Moment hierarchy for the spin-1/2 XXZ model on a bond-depleted simple cubic lattice, J = (−1, 0.5, 0.6), Δ = 0.5

Spins 1/2 with Pauli matrices X, Y, Z sit on an infinite simple cubic lattice with 2/9 of its bonds removed. Its 3D cell has three sites (A1, A2, B), and A1(1,0,0) is A1 shifted by (1,0,0) cells. Each cell's seven bonds form three symmetry classes:
class 1, J₁ = −1: A1–A1(1,0,0), A1–A1(0,1,0), A2–A2(1,0,0), A2–A2(0,1,0) (making sheets)
class 2, J₂ = 0.5: A1–A2(0,0,1) (making dimers)
class 3, J₃ = 0.6: A1–B, A2–B (making three-site paths)
H = Σ J (XᵢXⱼ + YᵢYⱼ + Δ ZᵢZⱼ) counts each bond once, with Δ = 0.5. Bound the ground-state energy per site, e.

Bounds and proved ranges are rounded outwards (lower ends down, upper ends up). Gaps and percentages come from the printed numbers.

Let t₁, t₂, t₃ be the means of ⟨XX + YY⟩ over each class and z₁, z₂, z₃ those of ⟨ZZ⟩ over each class. Then e = −(4/3)t₁ + (1/6)t₂ + 0.4 t₃ − (2/3)z₁ + (1/12)z₂ + 0.2 z₃. Averaged over spin rotations about z, a bond has ⟨XX⟩ = ⟨YY⟩ = t/2. One bond splits into blocks with ZZ = −1 and 1, with levels −1.5, 2.5, −0.5 in class 1; −1.25, 0.75, 0.25 in class 2; −1.5, 0.9, 0.3 in class 3. Term by term, e ≥ −2 × 1.5 − (1/3) × 1.25 > −3.4167.

Any state bounds e from above. These repeat a unit along the given cell vectors, perhaps with commuting or disjoint gates on top, so that interval arithmetic can evaluate them on the infinite lattice.
optimized unit | repeated by | e ≤
six unentangled spins | (1,0,0) (0,1,0) (0,0,2) | −1.9 + 10⁻⁶
six spins with 14 commuting gates exp(−iθSᶻSᶻ), one a bond, in local axes | (1,0,0) (0,1,0) (0,0,2) | −1.9816
one 6-site cluster | (1,0,0) (0,1,0) (0,0,2) | −1.9576
one 6-site cluster joined by one 4-site gate | (1,0,0) (0,1,0) (0,0,2) | −1.9626

The matrix ⟨P†Q⟩ over any list of operators is positive semidefinite in every state. A ground state averaged over symmetries keeps its energy, so entries can be equated under translations and 16 point operations, and many vanish or coincide by spin symmetries and time reversal. Optimizing over the remaining entries, or moments, is a semidefinite program, whose dual certificate is verified in interval arithmetic. Lists are centred on A1 and B, with 1 included, and reach is the sum of an operator's sites' distances from the centre, in bonds. For example, with A1, A1(1,0,0), A2(0,0,1), B as sites 0 to 3, the matrix's real part includes
P \ Q | X₀ | X₁ | X₂ | iZ₀Y₂ | iZ₀Y₃
X₀ | 1 | (1/2)t₁ | (1/2)t₂ | (1/2)t₂ | (1/2)t₃
X₁ | (1/2)t₁ | 1 | ⟨X₁X₂⟩ | 0 | 0
X₂ | (1/2)t₂ | ⟨X₁X₂⟩ | 1 | −z₂ | 0
iZ₀Y₂ | (1/2)t₂ | 0 | −z₂ | 1 | ⟨Y₂Y₃⟩
iZ₀Y₃ | (1/2)t₃ | 0 | 0 | ⟨Y₂Y₃⟩ | 1

rung | operators added (how many at each centre) | moments | e ≥ | relative gap to −1.9816 | seconds
1 | X, Y, Z to reach 1 (21+9); H's own bond strings to reach 1 (18+6) | 18 | −2.2193 | 12% | <0.1
2 | X, Y, Z to reach 2 (75+39) | 74 | −2.2193 | 12% | <0.1
3 | other Pauli strings on bonds to reach 3 (192+72) | 361 | −2.0668 | 4.3% | 0.2
4 | products of spins two steps apart to reach 2 (297+99) | 1356 | −2.0415 | 3.0% | 1
5 | three-spin products to reach 2 (405+27) | 1356 | −2.0357 | 2.7% | 3
6 | X, Y, Z to reach 4 (387+303); H's own bond strings to reach 3 (96+36) | 4474 | −2.0164 | 1.8% | 20
Three-spin products live on connected triples.

Starting from rung 5's −2.0357, each group of operators is either dropped or extended by one shell, and the extensions' gains were used to choose rung 6:
operators | e ≥ if dropped | next reach (how many) | moments | e ≥ if extended
X, Y, Z | −2.0411 | 3 (189+129) | 2186 | −2.0233
H's own bond strings | −2.0357 | 3 (96+36) | 1959 | −2.0356
other Pauli strings on bonds | −2.0430 | not run | – | –
products of spins two steps apart | −2.0445 | not run | – | –
three-spin products | −2.0415 | 3 (1107+297) | 1959 | −2.0326
Dropping products of spins two steps apart costs most, 0.0088 or 16% of that rung's gap. Of the extensions that were run, that of X, Y, Z gains most, 0.0124 or 23% of that rung's gap.

Rung 6 raises the −3.4167 found by hand to −2.0164, with a separate certificate that isn't printed. So −2.0164 ≤ e ≤ −1.9816, which is 0.0816 to 0.1164 below the unentangled state's −1.9. Quantum Monte Carlo on 1200 sites at temperature 1/10 gives an uncertified −1.9958 ± 0.0007, 59% of the way from the lower bound to the upper. Minimizing and maximizing a mean under rung 5 and e ≤ −1.9816 bounds it too.
symmetry-averaged mean | rung 6, uncertified | best trial state | proved range
t₁ | 1.026 | 1.013 | 0.897 to 1.106
t₂ | −1.047 | −1.036 | −1.277 to −0.643
t₃ | −1.179 | −1.144 | not run
z₁ | −0.071 | −0.058 | not run
z₂ | −0.101 | −0.079 | not run
z₃ | −0.208 | −0.169 | −0.400 to −0.033
XX on A1–B(1,0,0) (2 steps) | −0.484 | not run | −0.535 to −0.396
XX on A1–A1(1,1,0) (2 steps) | 0.483 | not run | 0.395 to 0.543
XX on A1–B(1,1,0) (3 steps) | −0.476 | not run | −0.569 to −0.312
XX on A1–A2(1,1,1) (3 steps) | −0.478 | not run | not run
XX on A1–A2(1,1,0) (4 steps) | 0.474 | not run | not run

At other values of Δ, rung 5 and a state with commuting gates, its repeating unit and angles chosen afresh for each row, give these bounds, beside some of the rung's uncertified means:
Δ | e ≥ | e ≤ | relative gap | z₁ | z₂ | z₃ | XX on A1–B(1,0,0)
−0.1 | −2.0748 | −2.0166 | 2.9% | −0.15 | −0.05 | −0.13 | −0.50
0.1 | −2.0526 | −1.9969 | 2.8% | −0.12 | −0.07 | −0.16 | −0.50
0.3 | −2.0394 | −1.9852 | 2.7% | −0.10 | −0.09 | −0.19 | −0.50
0.7 | −2.0431 | −1.9864 | 2.9% | −0.04 | −0.14 | −0.26 | −0.49
0.9 | −2.0672 | −1.9994 | 3.4% | 0.03 | −0.20 | −0.32 | −0.46
1.3 | −2.5737 | −2.5548 | 0.74% | 0.93 | −0.94 | −0.96 | −0.05